Lowest level of a polyomino of 15 squares with free, attractive and repulsive walls

· · · A · ·
· · · B · ·
C D E F G ·
H I J K L M
· · N · · ·
· · O · · ·

In the union of these 15 unit squares, a particle has the energy ∫|∇ψ|² + ∮αψ², so that ∂ψ/∂n + αψ = 0 on the boundary. Here α = 2 along the bottom of HI; α = −0.5 along the left of AB and the right of AB; and α = 0 (free, or Neumann) on every other wall. Bound the lowest eigenvalue λ, in the continuum, and decide its sign. Also bound s = ∫ψ² over the walls with α = −0.5, for the normalized ground state.

Bounds are rounded outwards (lower ones down, upper ones up). Gaps and the bounds on s come from the printed numbers.

A constant ψ gives λ ≤ (2×2 − 0.5×4)/15 = 2/15. Along a straight run of squares, the energy per unit probability is at least the lowest level of an interval with the same length and end coefficients.

direction | runs | length | α at the ends | level ≥
along x | A, B | 1 | −0.5, −0.5 | −1.090
along x | CDEFG | 5 | 0, 0 | 0
along x | HIJKLM | 6 | 0, 0 | 0
along x | N, O | 1 | 0, 0 | 0
along y | ABFK, EJNO | 4 | 0, 0 | 0
along y | CH, DI | 2 | 0, 2 | 0.399
along y | GL | 2 | 0, 0 | 0
along y | M | 1 | 0, 0 | 0

No square's two runs are cheaper than A's, so slicing gives λ ≥ −1.09.

From above, try a piecewise bilinear ψ with these corner values:

 ·  ·  · 20 20  ·  ·
 ·  ·  · 16 16  ·  ·
 0  1  1  6  6  2  ·
 0  0  1  2  2  2  1
 0  0  1  1  1  1  1
 ·  ·  0  0  ·  ·  ·
 ·  ·  0  0  ·  ·  ·

Summed over A to O, ∫|∇ψ|² = (96 + 600 + 4 + 4 + 94 + 96 + 64 + 0 + 6 + 4 + 6 + 6 + 4 + 6 + 0)/6 = 165 and ∫ψ² = (11712 + 4656 + 4 + 22 + 268 + 624 + 352 + 0 + 12 + 58 + 84 + 84 + 58 + 12 + 0)/36 = 997/2. The integral of ψ² is 2728/3 where α = −0.5 and 1/3 where α = 2. So λ ≤ −578/997 ≤ −0.5797.

Hersch's method gives each shared edge its own number p, and adds p∫ψ² over that edge to the energy on one side and −p∫ψ² on the other, which changes nothing in total. Each square then separates into intervals with these Robin coefficients at their ends (α at walls), and λ is at least the lowest square's level. The table gives each interval's two coefficients and its ground state, with rounded constants and coordinates measured within the square, and adds up the exact levels, each rounded down.

square | x ends: ground state | y ends: ground state | level ≥
A | (−0.5, −0.5): cosh(1.04x − 0.52) | (0.41, 0): cos(0.600(1−y)) | −1.090 + 0.359 = −0.731
B | (−0.5, −0.5): cosh(1.04x − 0.52) | (1.55, −0.41): sin(0.603y + 0.37) | −1.090 + 0.363 = −0.727
C | (0, −0.83): cosh(1.06x) | (0.46, 0): cos(0.630(1−y)) | −1.119 + 0.397 = −0.722
D | (0.83, −1.02): cosh(1.05x + 1.1) | (0.44, 0): cos(0.618(1−y)) | −1.102 + 0.382 = −0.720
E | (1.02, −1.18): cosh(1.20x + 1.3) | (0.96, 0): cos(0.848(1−y)) | −1.434 + 0.718 = −0.716
F | (1.18, 0.98): cos(1.35x − 0.72) | (0.79, −1.55): cosh(1.59y + 0.54) | 1.816 − 2.541 = −0.725
G | (−0.98, 0): cosh(1.18(1−x)) | (0.88, 0): cos(0.820(1−y)) | −1.400 + 0.673 = −0.727
H | (0, −0.83): cosh(1.06x) | (2, −0.46): sin(0.637y + 0.31) | −1.119 + 0.405 = −0.714
I | (0.83, −1.05): cosh(1.08x + 1.0) | (2, −0.44): sin(0.665y + 0.32) | −1.172 + 0.442 = −0.730
J | (1.05, −0.36): sin(0.503x + 0.45) | (0.79, −0.96): cosh(0.990y + 1.1) | 0.252 − 0.981 = −0.729
K | (0.36, 0): cos(0.566(1−x)) | (0, −0.79): cosh(1.02y) | 0.320 − 1.049 = −0.729
L | (0, 0.59): cos(0.700x) | (0, −0.88): cosh(1.10y) | 0.490 − 1.209 = −0.719
M | (−0.59, 0): cosh(0.852(1−x)) | (0, 0): 1 | −0.727
N | (0, 0): 1 | (0.59, −0.79): cosh(0.843y + 0.87) | −0.712
O | (0, 0): 1 | (0, −0.59): cosh(0.852y) | −0.727

Hence λ ≥ −0.731, set by A. Subdividing tightens this. Each row below uses the optimal p on its grid for the lower bound, and Rayleigh–Ritz with piecewise biquadratic functions for the upper one. The best trial state's kinetic energy is 0.392. Graded parts grow as 1:3:5:… from both ends.

parts per side | numbers p | functions | lower | upper | gap/kinetic energy | time
1 | 18 | 85 | −0.729 | −0.706 | 5.9% | 5 ms
2 equal | 96 | 289 | −0.725 | −0.710 | 3.8% | 10 ms
4 graded | 432 | 1057 | −0.7165 | −0.7127 | 0.97% | 30 ms
8 graded | 1824 | 4033 | −0.71422 | −0.71325 | 0.25% | 0.1 s
16 graded | 7488 | 15745 | −0.71359 | −0.71333 | 0.066% | 0.6 s

The attraction pulls λ below zero, which the bilinear trial state is the first to prove.

If α = −0.5 is changed to β, the old ground state shows that the new level is at most −0.71333 + (β + 0.5)s.

β | lower | upper | hence
−0.75 | −1.3022 | −1.3016 | s ≤ 2.36
−0.55 | −0.82586 | −0.82539 | s ≤ 2.26
−0.45 | −0.60479 | −0.60436 | s ≥ 2.17
−0.25 | −0.21083 | −0.21054 | s ≥ 2.01

The best biquadratic trial state has s = 2.21, with 50.0% along the right of AB and 50.0% along the left of AB.